Intensity-dependent Rabi model with a Kerr term: which of two sectors lies lower

A doublet (σz = ±1, σ₊ = σ₋† = |↑⟩⟨↓|) couples to an untruncated oscillator a. In units of a's quantum,
H = a†a + 0.25σz + 0.1a†²a² + 0.6(a√(a†a) + √(a†a)a†)(σ₊ + σ₋).
E₁ is the lowest energy among the states that H connects to |0,↓⟩ (no quanta), and E₂ the same for |0,↑⟩. Enclose E₂ − E₁.

Bounds, which may include a small safety margin, are rounded outwards (lower ones down, upper ones up), and pivots are rounded down. Gaps come from the printed numbers.

First sector. a√(a†a)σ₊ annihilates |0,↓⟩, and √(a†a)a†σ₊ and √(a†a)a†σ₋ alternately generate |0,↓⟩, |1,↑⟩, |2,↓⟩, |3,↑⟩, |4,↓⟩, …. In this chain d(n) = ⟨n|H|n⟩ and β(n) = ⟨n−1|H|n⟩², counting sites from 0.
|2j,↓⟩: d(2j) = 2j − 0.25 + 0.1(2j)(2j−1) = 0.4j² + 1.8j − 0.25, β(2j) = 0.36(2j)².
|2j+1,↑⟩: d(2j+1) = (2j+1) + 0.25 + 0.1(2j+1)(2j) = 0.4j² + 2.2j + 1.25, β(2j+1) = 0.36(2j+1)².
Thus d = −0.25, 1.25, 1.95, 3.85, 4.95, 7.25, 8.75, 11.45, … and β = 0, 0.36, 1.44, 3.24, 5.76, 9, 12.96, 17.64, ….

Second sector. a√(a†a)σ₋ annihilates |0,↑⟩, and √(a†a)a†σ₋ and √(a†a)a†σ₊ alternately generate |0,↑⟩, |1,↓⟩, |2,↑⟩, |3,↓⟩, |4,↑⟩, ….
|2j,↑⟩: d(2j) = 2j + 0.25 + 0.1(2j)(2j−1) = 0.4j² + 1.8j + 0.25, β(2j) = 0.36(2j)².
|2j+1,↓⟩: d(2j+1) = (2j+1) − 0.25 + 0.1(2j+1)(2j) = 0.4j² + 2.2j + 0.75, β(2j+1) = 0.36(2j+1)².
Thus d = 0.25, 0.75, 2.45, 3.35, 5.45, 6.75, 9.25, 10.95, … and β = 0, 0.36, 1.44, 3.24, 5.76, 9, 12.96, 17.64, ….

In the first sector, ψ = (50, −32, 25, −14, 8, −4, 2, −1) has Σψ² = 4430 and Σdψ² = −625 + 1280 + 1218.75 + 754.6 + 316.8 + 116 + 35 + 11.45 = 3107.6, and the links subtract 2(1600√0.36 + 800√1.44 + 350√3.24 + 112√5.76 + 32√9 + 8√12.96 + 2√17.64) ≥ 5904, so ⟨H⟩ ≤ (3107.6 − 5904)/4430 ≤ −0.631. For any weight q > 0, a link can lower the energy by at most qψ(n)² + (β/q)ψ(n−1)², by a completed square. So H ≥ diag R, with R(n) = d(n) − q(n) − β(n+1)/q(n+1) and q(0) = 0. In the second sector, q(2j) = 2j and q(2j+1) = 2j+1 give
R(2j) = 0.4j² + 1.8j + 0.25 − 2j − 0.36(2j+1) = 0.4j² − 0.92j − 0.11,
R(2j+1) = 0.4j² + 2.2j + 0.75 − (2j+1) − 0.36(2j+2) = 0.4j² − 0.52j − 0.97.
Beyond site 7, R(n) ≥ R(8) = 2.61 ≥ x = −0.54, so there the pivots of H − x, eliminated inwards by p(n) = d(n) − x − β(n+1)/p(n+1), are at least q(n). From q(8) = 8, rounding down:
p(7): 11.49 − 23.04/8 → 8.61
p(6): 9.79 − 17.64/8.61 → 7.741
p(5): 7.29 − 12.96/7.741 → 5.615
p(4): 5.99 − 9/5.615 → 4.387
p(3): 3.89 − 5.76/4.387 → 2.577
p(2): 2.99 − 3.24/2.577 → 1.732
p(1): 1.29 − 1.44/1.732 → 0.458
p(0): 0.79 − 0.36/0.458 → 0.003
All are positive, so E₂ ≥ −0.54 > −0.631 ≥ E₁.

Conversely, for E₂, ψ = (38, −50, 35, −24, 13, −7, 3, −1) has Σψ² = 5973 and Σdψ² = 361 + 1875 + 3001.25 + 1929.6 + 921.05 + 330.75 + 83.25 + 10.95 = 8512.85, and the links subtract 2(1900√0.36 + 1750√1.44 + 840√3.24 + 312√5.76 + 91√9 + 21√12.96 + 3√17.64) ≥ 11724, so ⟨H⟩ ≤ (8512.85 − 11724)/5973 ≤ −0.537. For E₁, q(2j) = 0.8(2j) and q(2j+1) = 0.8(2j+1) give
R(2j) = 0.4j² + 1.8j − 0.25 − 0.8(2j) − 0.45(2j+1) = 0.4j² − 0.7j − 0.7,
R(2j+1) = 0.4j² + 2.2j + 1.25 − 0.8(2j+1) − 0.45(2j+2) = 0.4j² − 0.3j − 0.45.
Beyond site 7, R(n) ≥ R(8) = 2.9 ≥ x = −0.634, and from q(8) = 6.4:
p(7): 12.084 − 23.04/6.4 → 8.484
p(6): 9.384 − 17.64/8.484 → 7.304
p(5): 7.884 − 12.96/7.304 → 6.109
p(4): 5.584 − 9/6.109 → 4.11
p(3): 4.484 − 5.76/4.11 → 3.082
p(2): 2.584 − 3.24/3.082 → 1.532
p(1): 1.884 − 1.44/1.532 → 0.944
p(0): 0.384 − 0.36/0.944 → 0.002
Hence 0.091 ≤ E₂ − E₁ ≤ −0.537 + 0.634 = 0.097.

With more digits, and the two gaps' sum relative to the splitting of about 0.0938:
last site kept | E₁ | E₂ | both gaps/splitting | decided | time
1 | [−1.00, −0.46] | [−1.09, −0.14] | 16 | no | 8 ms
3 | [−0.657, −0.593] | [−0.553, −0.458] | 1.7 | yes | 8 ms
5 | [−0.6372, −0.6275] | [−0.544, −0.528] | 0.27 | yes | 9 ms
7 | [−0.63236, −0.63182] | [−0.53863, −0.53777] | 0.015 | yes | 8 ms
10 | [−0.6320477, −0.6320457] | [−0.5382510, −0.5382478] | 5.5e-5 | yes | 10 ms
So 0.0937947 ≤ E₂ − E₁ ≤ 0.0937999 from the last row, against 0.5 without the coupling. The last row's upper states have ⟨a†a⟩ ≈ 0.741 and ⟨σz⟩ ≈ −0.440, against ⟨a†a⟩ ≈ 1.29 and ⟨σz⟩ ≈ −0.051 (uncertified).

With the couplings scaled by λ:
λ | E₂ − E₁
0.25 | [0.470, 0.471]
0.5 | [0.387, 0.388]
0.75 | [0.256, 0.257]
1 | [0.0937, 0.0938]
1.25 | [0.00479, 0.00480]
1.5 | [−0.0000931, −0.0000930]
2 | [−0.0000000545, −0.0000000535]
Both levels are continuous in λ, so they cross between λ = 1.25 and 1.5.